Gap of an XYZ ferromagnet at its factorizing field on the honeycomb lattice with a site on every edge

Spins ½ sit on the honeycomb lattice with a site on every edge (each corner site has 3 neighbours; each edge site has 2 neighbours). H sums a term h over the bonds: P + (2/3)Q, where P projects on 3|↑↑⟩ − 5|↓↓⟩ and Q on the singlet. Bound the least nonzero level Δ in the limit of large tori.

All bounds are rounded outwards (lower ones down, upper ones up). The percentage width comes from the printed bounds.

In Pauli matrices, h = 5/12 − (79/204)XX′ + (11/204)YY′ + (1/12)ZZ′ − (2/17)(Z + Z′). The two uniform products of |↑⟩ ± (√15/5)|↓⟩ have zero energy, and overlap by 1/4 per site.

Upper bounds. Call one ground state's spin 0 and the orthogonal spin 1. Then h gives 01 the energy 79/102 and 11 the energy 2/17, with amplitude 11/102 for 01 ↔ 10 and −√15/17 for 01 ↔ 11. Waves of a few flips become orthogonal to both ground states on large tori. One flip spread evenly over all sites costs 12/5 × 15/17 = 36/17. The normalized uniform waves of one flip on corner sites, one flip on edge sites and two on bonds have the matrix [[79/34,11√6/102,−3√5/17], [11√6/102,79/51,−√30/17], [−3√5/17,−√30/17,83/34]], whose lowest level gives Δ ≤ 1.43. The best one-flip Bloch wave found gives Δ ≤ 1.47. Bloch waves of all configurations within 1, 2, 3 moves of one flip (11, 29, 81 per cell, 0.05 s) give 1.43, 1.41, 1.40, and 86.2% of the best one's weight is on single flips. Allowing up to 5 moves gains nothing in the first 3 digits.

Lower bounds come from H² ≥ γH. In H², products of disjoint bonds are ≥ 0, and adjacent ones obey {h,h′} ≥ −c(h + h′), with c set by the worse parity sector of three spins:
on ↓↑↑, ↑↓↑, ↑↑↓, ↓↓↓: h + h′ = [[61,−34,0,−45], [−34,68,−34,0], [0,−34,61,−45], [−45,0,−45,150]]/102, {h,h′} = [[1836,−2074,3181,−4905], [−2074,2312,−2074,3060], [3181,−2074,1836,−4905], [−4905,3060,−4905,11250]]/10404, c = 0.2162 ≤ 0.217
Also (2/3)h ≤ h² ≤ h. So each bond is left with γ = 2/3 − 3 × 0.217, and Δ ≥ 47/3000.

Knabe's argument squares the star of bonds at each site, which counts each adjacent pair once and each h² twice. The star of 3 at corner sites has gap (85 − √2599)/51 ≥ 0.667 and the star of 2 at edge sites has gap 61/102. Then each bond is left with γ = 0.667 + 61/102 − 1, and Δ ≥ 0.265.

A semidefinite program instead splits H² − γH, sharing out its nearby products and each P and Q among clusters so that every cluster's operator is ≥ 0:
clusters added | shapes so far | unknown weights | Δ ≥ | seconds
three connected sites | 2 | 4 | 0.165 | 0.03
a site with its neighbours and all their mutual bonds | 3 | 7 | 0.451 | 0.03
all connected sets of 4 | 4 | 16 | 0.473 | 0.05
all connected sets of 5 | 7 | 42 | 0.497 | 0.1
Without the products of disjoint bonds, the last row would give 0.472.

So 0.497 ≤ Δ ≤ 1.40, a width of 65% of the upper bound.